Raising a lower bound with cutting planes, one fixed square at a time: 7 electrons in 6 orbitals of the methyleneamidogen radical with its C–H4 bond stretched to 2.30 Å

The methyleneamidogen radical (CH₂N, SMILES C=[N]), with its C–H4 bond stretched from 1.10 to 2.30 Å. Bond lengths in Å: C–N 1.21; C–H3 1.10. We keep 7 electrons in 6 localized ROHF/cc-pVDZ orbitals of the doublet, and freeze the other 8. Filled in the mean field: 1 = σ(C–H3), 2 = π(C–N), 3 = sp(N). Half filled: 4 = s(H4). Empty: 5 = σ*(C–H3), 6 = π*(C–N).

Let a_p and b_p remove an up and a down electron from orbital p, and E_pq = a_p†a_q + b_p†b_q. Then H = Σ h_pq E_pq + ½ Σ (pq|rs) (E_pq E_rs − δ_qr E_ps) is defined by these rounded integrals, with h_pq = h_qp and (pq|rs) = (qp|rs) = (rs|pq). Any others are set to zero. That can drop small repulsion integrals, apart from their mean field, which we add to h. With that and the rounding, this H is only a model of the active space. Energies are in millihartree.
h11 = −2936, h22 = −2801, h33 = −2944, h44 = −1690, h55 = −2015, h66 = −2587, h12 = 47, h13 = 29, h14 = 12, h15 = −267, h16 = 47, h23 = 16, h24 = 119, h25 = 56, h26 = 66, h34 = −1, h35 = −25, h45 = −5, h46 = −141, h56 = −105
(11|11) = 682, (11|22) = 399, (11|33) = 250, (11|44) = 214, (11|55) = 630, (11|66) = 393, (22|22) = 494, (22|33) = 428, (22|44) = 230, (22|55) = 382, (22|66) = 509, (33|33) = 777, (33|44) = 166, (33|55) = 246, (33|66) = 527, (44|44) = 609, (44|55) = 199, (44|66) = 224, (55|55) = 647, (55|66) = 374, (66|66) = 565
(12|12) = 31, (15|15) = 146, (16|16) = 30, (23|23) = 30, (24|24) = 15, (25|25) = 22, (26|26) = 156, (36|36) = 66, (46|46) = 16, (56|56) = 16
(11|12) = −18, (11|14) = −28, (11|15) = 34, (11|16) = −40, (11|24) = −13, (11|25) = 26, (11|26) = 106, (11|56) = −14, (22|15) = 73, (22|24) = −36, (22|25) = −26, (22|46) = 28, (22|56) = −17, (33|12) = −12, (33|15) = 32, (33|24) = −53, (33|25) = −26, (33|26) = −166, (33|35) = 25, (33|46) = 58, (44|12) = 23, (44|14) = 17, (44|15) = 23, (44|16) = 15, (44|24) = 49, (44|26) = 33, (44|46) = −56, (55|12) = −26, (55|14) = −26, (55|15) = −15, (55|16) = −38, (55|24) = −14, (55|25) = 26, (55|26) = 93, (55|56) = −13, (66|15) = 79, (66|24) = −44, (66|25) = −26, (66|26) = −37, (66|46) = 39, (66|56) = −18
(12|15) = 28, (12|16) = 28, (12|26) = 22, (15|16) = 12, (15|25) = −20, (15|26) = 36, (15|56) = −17, (16|56) = 13, (23|36) = −43, (24|26) = 20, (24|46) = −12, (25|56) = 14, (26|46) = −27, (34|36) = 12

E₀ is the lowest energy of this finite-basis H for 7 electrons with total spin 1/2. ⟨H⟩ is linear in the moments γ_pq = ⟨E_pq⟩ and Γ(pq|rs) = ⟨E_pq E_rs⟩ − δ_qr γ_ps, the spin-free one- and two-electron reduced density matrices (RDMs). As H is real, we can take the state to be real, with γ_pq = γ_qp and Γ(pq|rs) = Γ(rs|pq) = Γ(qp|sr). Minimizing ⟨H⟩ over all values of the moments that meet a chosen set of necessary conditions is a semidefinite program, and gives a lower bound (the variational 2-RDM method, or bootstrap).

Our operators are the excitations E_pq, the triplet excitations M_pq = √6 b_p†a_q, the singlet pairs S_pq = b_q a_p + b_p a_q, the triplet pairs T_pq = √6 a_q a_p, the hole pairs S† and T†, and c_p = √2 a_p and c†. The square roots only clear fractions. Averaging a state over all directions of its spin leaves γ and Γ unchanged, so we always do so, for trial states too. Then γ and Γ determine the averages of our operators' products. Normal ordering gives
⟨E_pq†E_rs⟩ = δ_pr γ_qs + Γ(qp|rs)
⟨T_pq†T_rs⟩ = Γ(pr|qs) − Γ(ps|qr)

The N-representability conditions that we impose are:
- Sum rules, two for the number of electrons and one for the total spin: Σ γ_pp = 7, Σ_r Γ(pq|rr) = 6γ_pq and Σ Γ(pq|qp) = −12.
- Box bounds: 0 ≤ γ_pp ≤ 2, 0 ≤ Γ(pp|qq) ≤ 4, and any other γ is within ±1 and Γ within ±2.
- ⟨A†A⟩ ≥ 0 for each single operator A above.
- The square O†O has ⟨O†O⟩ ≥ 0 for every real combination O of the operators in a chosen basis, so that their moment matrix ⟨A†B⟩ is positive semidefinite. It has a block for each type of operator, and the constant 1 counts as type E. Complete blocks give the P (S, T), Q (S†, T†) and G (E, M) conditions.

This H is small enough to diagonalize, so we do that first. To make a trial state, we take the main kets of the exact lowest state, and optimize and round their amplitudes. This trial state, which we don't normalize, gives an upper bound. In its kets, pq creates the singlet pair a_p†b_q† + a_q†b_p†, pp creates a_p†b_p†, and a lone p creates a_p†.
ψ = 200|11 22 33 4⟩ − 41|11 33 66 4⟩ − 17|22 33 55 4⟩ − 10|11 22 66 4⟩ + 10|11 24 33 6⟩ − 9|11 33 66 2⟩ + 8|11 33 44 6⟩ − 7|11 33 56 4⟩ + 4|33 55 66 4⟩ + 3|11 22 33 6⟩ − 3|11 33 55 4⟩ − 3|15 26 33 4⟩ − 3|22 33 56 4⟩ − 3|22 33 66 4⟩ + 2|11 22 33 5⟩ + 2|11 22 44 6⟩ + 2|11 24 33 5⟩ + 2|11 26 33 4⟩ − 2|11 33 56 2⟩ − 2|12 33 55 4⟩ + 2|12 33 66 4⟩ − 2|16 22 33 4⟩ + |16 33 55 4⟩
Its energy is U ≈ −11762.913, and its correlation energy, counted from its first ket, is 55. The orbitals hold 1.98, 1.90, 2.00, 1.00, 0.02 and 0.10 electrons. By the gap we mean U minus the lower bound, and by a gain or loss a rise or fall of the lower bound. We also solve with complete blocks beforehand, and use that bound and E₀ to judge our progress and decide when to stop.

We start with these operators in the basis:
Complete blocks: S, S†, T†
The bound is then −11919.8.

Instead of enlarging the basis, we now add cutting planes: single conditions ⟨O†O⟩ ≥ 0, in which O has up to 4 terms with fixed coefficients. The most violated cut on a few operators is the lowest eigenvector of their moment matrix at the minimizer. We also try 1 − θ times that matrix plus θ times the trial state's, which favours an O that nearly annihilates ψ. The eigenvectors are scaled and rounded to integers.

If the square averages to −v at the minimizer and to s in ψ, then moving the minimizer a fraction v/(v + s) of the way to ψ satisfies the cut. So its gain has the ceiling gap × v/(v + s). At each step we search all the operators, in the basis or not, for small sets that give a violated cut, and shortlist up to ten by cheap estimates that use ψ. We make their cuts for θ = 0, 0.5, 0.8 and 0.95, and discard any that the minimizer satisfies. We try the rest by solving again, and keep the best. Those that we show or work through are picked afterwards: the winner, and a random sample that favours cuts from the same set. Choices are made before rounding, and ties or very near ties are broken arbitrarily. Gains, losses and computed bounds follow from the rounded gaps, so a very small gain or loss shows as zero. Moments, matrix entries, weights and other diagnostics are each rounded from unrounded values, so they can disagree in the last digits, or show as zero when small. Numbers are computed in floating point unless they are called proved. Proved bounds are rounded outwards, and the windows between them come from the printed numbers, as do percentages. By the minimizer we mean the optimal moments, taken near their analytic centre if they aren't unique.

Steps 1 and 2, showing only what we keep:
step | gap | θ | O | ⟨O†O⟩ | in ψ | ceiling | gain
1 | 156.9 | 0.8 | 5 M45 − 4 M46 − M42 | −63 | 4.2 | 147 | 38.5
2 | 118.4 | 0 | 3 E26 + 2 E55 + E51 + E62 | −8.9 | 2.2 | 95 | 14.4

The dual solution is a certificate: it writes ⟨H⟩ as the bound plus nonnegative terms, such as weighted squares. A term's slack is its value in ψ, so the slacks add up to the gap and show where the bound, or ψ, falls short. In a tight certificate, an operator's square can therefore have a large weight only if the operator nearly annihilates ψ. A certificate's split into squares isn't unique, so squares that we quote in different places can come from different splits.

Step 3. The gap is 104.0. We try 16 cuts, and show 6.
Slack in each block or other part of the certificate, leaving out any that rounds to zero: single operators 1, cuts 12, S 12, S† 18, T† 61.
Terms with most slack, taking at most one from each block: the square of T12† + 0.85 T16† + 0.73 T15† − 0.46 T25† + … with weight 26 has 30; the square of S11† − 0.53 S12† + 0.45 S22† − 0.44 S15† + … with weight 75 has 7.
The minimizer has Γ(26|65) = −0.38 (0.00 in ψ; coefficient 0 in ⟨H⟩) and Γ(25|66) = 0.35 (0.00 in ψ; coefficient −52 in ⟨H⟩, counting every term with this moment). For A = T25, B = T26 and C = T56,
⟨A†A⟩ = Γ(22|55) − Γ(25|52) = 0
⟨A†B⟩ = Γ(22|56) − Γ(25|62) = 0.31, ⟨B†B⟩ = Γ(22|66) − Γ(26|62) = 0.26
⟨A†C⟩ = Γ(25|56) − Γ(26|55) = −0.26, ⟨B†C⟩ = Γ(25|66) − Γ(26|65) = 0.73, ⟨C†C⟩ = Γ(55|66) − Γ(56|65) = 0.15
In ψ, these entries are 0.045; 0.012, 0.03; 0.00, −0.001, 0.004.
θ | O | ⟨O†O⟩ | in ψ | ceiling | gain
0 | A − B + C | −2.2 | 0.06 | 101 | 13.3
0.95 | 2B − 2C − A | −6.5 | 0.14 | 102 | 9.9
0.95 | 3 E15 − 2 E44 + E22 | −4.0 | 0.34 | 96 | 9.9
0.5 | 4 E15 + 2 E66 − E44 + E51 | −9.0 | 2.3 | 83 | 9.5
0.5 | 3 E15 + 3 E65 + E62 | −6.8 | 1.9 | 81 | 10.9
0.95 | 2 T56 − T26 | −2.1 | 0.05 | 102 | 3.2
We keep the square of T25 − T26 + T56. Since T56 takes an electron from the nearly empty σ*(C–H3), it nearly annihilates ψ, and its square averages to only 0.0037 there.

Step 4. The gap is 90.7. We try 20 cuts, and show 6.
The minimizer has Γ(15|66) = −0.48 (0.00 in ψ; coefficient 158 in ⟨H⟩) and Γ(15|44) = 0.41 (0.00 in ψ; coefficient 46 in ⟨H⟩). For A = E15, B = E66, C = E44 and D = E51,
⟨A†A⟩ = γ55 + Γ(15|51) = 0.11
⟨A†B⟩ = Γ(15|66) = −0.475, ⟨B†B⟩ = γ66 + Γ(66|66) = 0.36
⟨A†C⟩ = Γ(15|44) = 0.41, ⟨B†C⟩ = Γ(44|66) = 0.19, ⟨C†C⟩ = γ44 + Γ(44|44) = 1.12
⟨A†D⟩ = Γ(15|15) = −0.34, ⟨B†D⟩ = Γ(15|66) = −0.48, ⟨C†D⟩ = Γ(15|44) = 0.41, ⟨D†D⟩ = γ11 + Γ(15|51) = 1.87
In ψ, these entries are 0.0167; 0.001, 0.188; 0.00, 0.096, 1.00; −0.167, 0.00, 0.00, 1.98.
θ | O | ⟨O†O⟩ | in ψ | ceiling | gain
0 | 2A + 2B − C + D | −5.4 | 2.8 | 60 | 10.2
0.5 | 3A + 2B − C + D | −8.3 | 2.5 | 70 | 13.3
0.8 | 6A + 3B − C + D | −21 | 2.7 | 80 | 15.2
0.95 | 19A + 3B + 2D − C | −53 | 3.5 | 85 | 10.7
0.95 | 10 E15 + E51 + E66 | −4.1 | 0.52 | 80 | 2.0
0.95 | E15 + E65 | −0.47 | 0.038 | 84 | 4.2
We keep the square of 6 E15 + 3 E66 − E44 + E51. To see why E15 and E51 go together, note that E15|22 33 55 4⟩ = E51|11 22 33 4⟩. These kets have amplitudes −17 and 200 in ψ, so they cancel in E15 + 0.085 E51. Its square averages to 0.0025 in ψ, against 0.017 for E15 alone.

Step 5. The gap is 75.5. We try 11 cuts, and show 5.
Terms with most slack: the square of T15† + 0.85 T12† − 0.5 T25† + 0.38 T16† + … with weight 41 has 14; the square of E26 + 0.67 E55 + 0.33 E51 + 0.33 E62 with weight 57 has 14; the square of S11† − 0.8 S26† + 0.69 S22† + 0.43 S33† + … with weight 46 has 5.
The minimizer has Γ(16|55) = 0.33 (0.00 in ψ; coefficient −76 in ⟨H⟩) and Γ(15|56) = −0.33 (0.00 in ψ; coefficient −34 in ⟨H⟩). For A = T15 and B = T56,
⟨A†A⟩ = Γ(11|55) − Γ(15|51) = 0
⟨A†B⟩ = Γ(15|56) − Γ(16|55) = −0.66, ⟨B†B⟩ = Γ(55|66) − Γ(56|65) = 0.05
In ψ, these entries are 0.01; 0.00, 0.00.
θ | O | ⟨O†O⟩ | in ψ | ceiling | gain
0 | A + B | −1.3 | 0.01 | 75 | 6.1
0.5 | E15 + E65 | −0.51 | 0.038 | 70 | 4.2
0.5 | 3 M55 − 2 M16 − M56 | −4.1 | 0.13 | 73 | 5.5
0.95 | 2 T15 − T45 | −1.6 | 0.07 | 72 | 4.6
0.5 | T25 + T46 | −1.5 | 0.20 | 67 | 0.9
We keep the square of T15 + T56. Since T15 takes an electron from the nearly empty σ*(C–H3), it nearly annihilates ψ, and its square averages to only 0.010 there.

Step 6. The gap is 69.4. We try 11 cuts, and show 6.
The minimizer has Γ(11|56) = 0.28 (0.03 in ψ; coefficient −28 in ⟨H⟩) and Γ(15|61) = −0.19 (−0.02 in ψ; coefficient 24 in ⟨H⟩). For A = T15 and B = T16,
⟨A†A⟩ = Γ(11|55) − Γ(15|51) = 0
⟨A†B⟩ = Γ(11|56) − Γ(15|61) = 0.474, ⟨B†B⟩ = Γ(11|66) − Γ(16|61) = 0.68
In ψ, these entries are 0.01; 0.048, 0.29.
θ | O | ⟨O†O⟩ | in ψ | ceiling | gain
0 | 2A − B | −1.2 | 0.14 | 62 | 4.0
0.8 | 3A − B | −2.2 | 0.09 | 67 | 4.4
0.95 | 4A − B | −3.1 | 0.07 | 68 | 3.9
0 | 4 E15 + 3 E26 + 2 E62 | −5.4 | 3.4 | 43 | 3.3
0.8 | 2 T15 − 2 T45 + T35 | −5.3 | 0.21 | 67 | 3.2
0 | T15 − T45 | −0.90 | 0.038 | 67 | 4.6
We keep the square of T15 − T45.

Step 7. The gap is 64.8. We try 19 cuts, and show 9.
Slack by part: single operators 1, cuts 21, S 9, S† 15, T† 19.
The minimizer has Γ(15|26) = −0.51 (−0.06 in ψ; coefficient 72 in ⟨H⟩). For A = E15, B = E26, C = E51 and D = E62,
⟨A†A⟩ = γ55 + Γ(15|51) = 0.096
⟨A†B⟩ = Γ(15|62) = −0.06, ⟨B†B⟩ = γ66 + Γ(26|62) = 0.185
⟨A†C⟩ = Γ(15|15) = −0.323, ⟨B†C⟩ = Γ(15|26) = −0.51, ⟨C†C⟩ = γ11 + Γ(15|51) = 1.93
⟨A†D⟩ = Γ(15|26) = −0.51, ⟨B†D⟩ = Γ(26|26) = −0.482, ⟨C†D⟩ = Γ(15|62) = −0.06, ⟨D†D⟩ = γ22 + Γ(26|62) = 1.69
In ψ, these entries are 0.017; 0.016, 0.09; −0.167, −0.06, 1.98; −0.057, −0.39, 0.02, 1.89.
θ | O | ⟨O†O⟩ | in ψ | ceiling | gain
0 | 2A + 2B + C + D | −3.2 | 1.8 | 41 | 5.2
0.5 | 3A + 3B + C + D | −6.0 | 1.1 | 55 | 6.7
0.8 | 7A + 6B + 2D + C | −22 | 1.0 | 62 | 6.2
0.95 | 9A + 7B + 2D + C | −27 | 0.6 | 63 | 5.1
0 | 2 E15 + 2 E26 + E62 | −1.6 | 0.66 | 46 | 4.1
0 | 6 E15 + 2 E62 + E51 | −4.2 | 6.8 | 24.7 | 1.6
0.8 | 3 E45 − 2 E65 − E46 + E66 | −2.6 | 0.20 | 60 | 1.9
0.5 | 2 T15 − T16 | −0.90 | 0.14 | 56 | 2.2
0.95 | 9 T15 − 2 T16 + T35 | −12 | 0.3 | 63 | 1.9
We keep the square of 3 E15 + 3 E26 + E51 + E62. Note that E26|11 33 66 4⟩ = E62|11 22 33 4⟩. These kets have amplitudes −41 and 200 in ψ, so they cancel in E26 + 0.2 E62. Its square averages to 0.0088 in ψ, against 0.088 for E26 alone.

Step 8. The gap is 58.1. We try 10 cuts, and show 5.
The minimizer has Γ(11|56) = 0.33 (0.03 in ψ; coefficient −28 in ⟨H⟩) and Γ(15|61) = −0.21 (−0.02 in ψ; coefficient 24 in ⟨H⟩). For A = T15 and B = T16,
⟨A†A⟩ = Γ(11|55) − Γ(15|51) = 0
⟨A†B⟩ = Γ(11|56) − Γ(15|61) = 0.54, ⟨B†B⟩ = Γ(11|66) − Γ(16|61) = 0.70
In ψ, these entries are 0.01; 0.048, 0.29.
θ | O | ⟨O†O⟩ | in ψ | ceiling | gain
0 | 2A − B | −1.5 | 0.14 | 53 | 3.9
0.8 | 3A − B | −2.5 | 0.09 | 56 | 4.2
0.95 | 4A − B | −3.6 | 0.07 | 57 | 3.9
0.8 | 3 E15 − 2 E44 + E22 | −1.6 | 0.34 | 48 | 2.0
0.5 | M65 − M66 | −0.83 | 0.050 | 55 | 3.9
We keep the square of 3 T15 − T16.

Step 9. The gap is 53.9. We try 17 cuts, and show 5.
The minimizer has Γ(25|44) = −0.30 (−0.01 in ψ; coefficient 0 in ⟨H⟩). For A = E25, B = E44, C = E22 and D = E66,
⟨A†A⟩ = γ55 + Γ(25|52) = 0.09
⟨A†B⟩ = Γ(25|44) = −0.297, ⟨B†B⟩ = γ44 + Γ(44|44) = 1.18
⟨A†C⟩ = γ25 + Γ(22|25) = −0.03, ⟨B†C⟩ = Γ(22|44) = 1.87, ⟨C†C⟩ = γ22 + Γ(22|22) = 3.53
⟨A†D⟩ = Γ(25|66) = 0.165, ⟨B†D⟩ = Γ(44|66) = 0.26, ⟨C†D⟩ = Γ(22|66) = 0.12, ⟨D†D⟩ = γ66 + Γ(66|66) = 0.47
In ψ, these entries are 0.004; −0.008, 1.002; −0.018, 1.902, 3.80; 0.00, 0.096, 0.02, 0.19.
θ | O | ⟨O†O⟩ | in ψ | ceiling | gain
0 | 2A + 2B − C − D | −2.1 | 0.07 | 52 | 3.1
0.95 | 3A + 2B − C − D | −3.1 | 0.09 | 52 | 2.9
0.8 | 3 E32 + 2 E15 + 2 E65 − E23 | −3.2 | 0.17 | 51 | 1.2
0 | 2 E45 − E46 | −0.42 | 0.050 | 48 | 1.1
0.8 | T25 − T56 | −0.29 | 0.048 | 46 | 2.1
We keep the square of 2 E25 + 2 E44 − E22 − E66. The sum E22 + E66 counts the electrons in π(C–N) and π*(C–N) together, and that number fluctuates much less than its parts: its variance is 0.018 in ψ, against 0.18 for E66 alone.

Step 10. The gap is 50.8. We try 14 cuts, and show 6.
Terms with most slack: the square of E26 + 0.67 E55 + 0.33 E51 + 0.33 E62 with weight 39 has 9; the square of T12† − 0.64 T25† + 0.56 T15† + 0.29 T16† + … with weight 30 has 5; the square of S22† + 0.83 S11† − 0.82 S26† + 0.66 S33† + … with weight 28 has 4.4.
The minimizer has Γ(45|66) = −0.20 (0.00 in ψ; coefficient 0 in ⟨H⟩) and Γ(46|65) = 0.20 (0.00 in ψ; coefficient 0 in ⟨H⟩). For A = T25, B = T46 and C = T56,
⟨A†A⟩ = Γ(22|55) − Γ(25|52) = 0
⟨A†B⟩ = Γ(24|56) − Γ(26|54) = 0.34, ⟨B†B⟩ = Γ(44|66) − Γ(46|64) = 0.13
⟨A†C⟩ = Γ(25|56) − Γ(26|55) = 0.219, ⟨B†C⟩ = Γ(45|66) − Γ(46|65) = −0.396, ⟨C†C⟩ = Γ(55|66) − Γ(56|65) = 0.191
In ψ, these entries are 0.045; 0.01, 0.14; 0.00, 0, 0.004.
θ | O | ⟨O†O⟩ | in ψ | ceiling | gain
0 | A − B − C | −1.6 | 0.17 | 46 | 0.3
0.95 | 4C − 2A + B | −4.8 | 0.34 | 47 | 0.6
0 | 2 M66 + M45 − M65 | −2.0 | 0.12 | 48 | 1.8
0 | M65 − M66 | −0.52 | 0.050 | 46 | 3.3
0.95 | T25 − T26 | −0.33 | 0.052 | 44 | 1.8
0.5 | 3 T25 − 2 T56 | −1.9 | 0.41 | 42 | 2.1
We keep the square of M65 − M66.

Step 11. The gap is 47.5. We try 14 cuts, and show 6.
The minimizer has Γ(16|44) = −0.16 (−0.02 in ψ; coefficient 30 in ⟨H⟩) and Γ(15|44) = 0.12 (0.00 in ψ; coefficient 46 in ⟨H⟩). For A = E15, B = E16, C = E44 and D = E22,
⟨A†A⟩ = γ55 + Γ(15|51) = 0.0478
⟨A†B⟩ = γ56 + Γ(15|61) = 0.0013, ⟨B†B⟩ = γ66 + Γ(16|61) = 0.0288
⟨A†C⟩ = Γ(15|44) = 0.116, ⟨B†C⟩ = Γ(16|44) = −0.1594, ⟨C†C⟩ = γ44 + Γ(44|44) = 1.1587
⟨A†D⟩ = Γ(15|22) = −0.1423, ⟨B†D⟩ = Γ(16|22) = −0.0162, ⟨C†D⟩ = Γ(22|44) = 1.8593, ⟨D†D⟩ = γ22 + Γ(22|22) = 3.63
In ψ, these entries are 0.017; 0.004, 0.0027; 0.00, −0.018, 1.00; 0.00, −0.037, 1.90, 3.80.
θ | O | ⟨O†O⟩ | in ψ | ceiling | gain
0 | 2A − 2B − 2C + D | −1.6 | 0.25 | 41 | 3.0
0.8 | 3B − 2A + 2C − D | −2.1 | 0.25 | 42 | 3.3
0.95 | 21B − 7A + 4C − 2D | −18 | 1.7 | 43 | 1.2
0.5 | 2 E45 − E46 | −0.49 | 0.050 | 43 | 1.2
0.5 | 2 T25 − T26 | −0.61 | 0.16 | 38 | 1.1
0.95 | 3 T56 − T25 | −0.32 | 0.076 | 38 | 0.0
We keep the square of 3 E16 − 2 E15 + 2 E44 − E22. Note that E44|11 22 33 4⟩ = 0.5 E22|11 22 33 4⟩. So this ket of ψ is annihilated by E44 − 0.5 E22. Its square averages to 0.051 in ψ, against 1.0 for E44 alone.

Step 12. The gap is 44.2. We try 13 cuts, and show 5.
The minimizer has Γ(25|56) = 0.12 (0.00 in ψ; coefficient 28 in ⟨H⟩) and Γ(26|55) = −0.11 (0.00 in ψ; coefficient 186 in ⟨H⟩). For A = T25 and B = T56,
⟨A†A⟩ = Γ(22|55) − Γ(25|52) = 0
⟨A†B⟩ = Γ(25|56) − Γ(26|55) = 0.233, ⟨B†B⟩ = Γ(55|66) − Γ(56|65) = 0
In ψ, these entries are 0.045; 0.0003, 0.004.
θ | O | ⟨O†O⟩ | in ψ | ceiling | gain
0 | A − B | −0.47 | 0.048 | 40 | 5.1
0.95 | 3B − A | −1.4 | 0.08 | 42 | 1.3
0.5 | 2 E45 − E46 | −0.51 | 0.050 | 40 | 1.7
0 | M45 − M46 | −0.10 | 0.12 | 20.1 | 0.9
0.95 | 2 T35 − T46 | −3.0 | 0.37 | 39 | 0.2
We keep the square of T25 − T56.

Step 13. The gap is 39.1. We try 13 cuts, and show 6.
The minimizer has Γ(45|64) = 0.19 (−0.01 in ψ; coefficient 0 in ⟨H⟩). For A = E45 and B = E46,
⟨A†A⟩ = γ55 + Γ(45|54) = 0
⟨A†B⟩ = γ56 + Γ(45|64) = 0.245, ⟨B†B⟩ = γ66 + Γ(46|64) = 0.26
In ψ, these entries are 0.01; 0.01, 0.05.
θ | O | ⟨O†O⟩ | in ψ | ceiling | gain
0 | 2A − B | −0.72 | 0.050 | 37 | 1.9
0.95 | 3A − B | −1.2 | 0.08 | 37 | 2.3
0.8 | 2 E65 − E24 | −1.1 | 0.12 | 35 | 0.7
0 | 3 M26 + 3 M45 − M62 | −6.8 | 1.4 | 32 | 1.0
0.95 | T25 − T26 | −0.17 | 0.052 | 30 | 0.8
0.5 | T35 − T46 | −1.3 | 0.20 | 34 | 0.4
We keep the square of 3 E45 − E46.

Steps 14 to 19, showing only what we keep:
step | gap | θ | O | ⟨O†O⟩ | in ψ | ceiling | gain
14 | 36.8 | 0.8 | 2 E65 − E24 | −1.1 | 0.12 | 33 | 0.7
15 | 36.1 | 0 | M25 − M45 + M46 − M66 | −0.60 | 0.22 | 26.4 | 0.6
16 | 35.5 | 0.5 | 2 E35 + E25 | −0.30 | 0.004 | 35 | 0.3
17 | 35.2 | 0 | 2 T25 − T26 | −0.38 | 0.16 | 24.8 | 0.4
18 | 34.8 | 0 | E35 + E45 + E65 | −0.82 | 0.031 | 34 | 0.2
19 | 34.6 | 0 | 6 E15 − 4 E44 + 3 E66 + 2 E22 | −4.1 | 1.1 | 27.3 | 1.3

With 19 cuts, the bound is −11796.2 and the gap is 33.3. We stop here to keep the program small. These are the cuts' weights in the final certificate, and what each is now worth:
step | gain when added | weight now | loss if removed now
1 | 38.5 | 0.28 | 2.8
2 | 14.4 | 0 | 0.0
3 | 13.3 | 0 | 0.0
4 | 15.2 | 0 | 0.0
5 | 6.1 | 4.4 | 0.6
6 | 4.6 | 9.2 | 2.8
7 | 6.7 | 5.3 | 21.0
8 | 4.2 | 4.7 | 2.8
9 | 3.1 | 3.5 | 4.9
10 | 3.3 | 14 | 3.4
11 | 3.3 | 3.0 | 3.6
12 | 5.1 | 18 | 4.8
13 | 2.3 | 2.6 | 2.1
14 | 0.7 | 0.57 | 0.3
15 | 0.6 | 1.6 | 0.4
16 | 0.3 | 1.5 | 0.2
17 | 0.4 | 1.5 | 0.3
18 | 0.2 | 0.70 | 0.3
19 | 1.3 | 0.70 | 1.3
Putting the cuts' terms into the basis instead (27 more operators), so that the solver can choose the coefficients, leaves a gap of 15.54.

Completing every block, which gives all of P, Q and G, would leave a gap of 4.30. Adding the T1 and T2 conditions as well, ⟨O†O + OO†⟩ ≥ 0 for every cubic O, would leave 1.047.

The sum-of-squares certificate for the conditions that we chose, rounded to rational numbers and verified in exact arithmetic, proves E₀ ≥ −11796.2.

With the trial state, we have proved −11796.2 ≤ E₀ ≤ −11762.9, a window of 33.3, or 61% of ψ's correlation energy. Our earlier diagonalization gave E₀ ≈ −11763.7, so the lower bound is off by 32.5 and the upper by 0.8.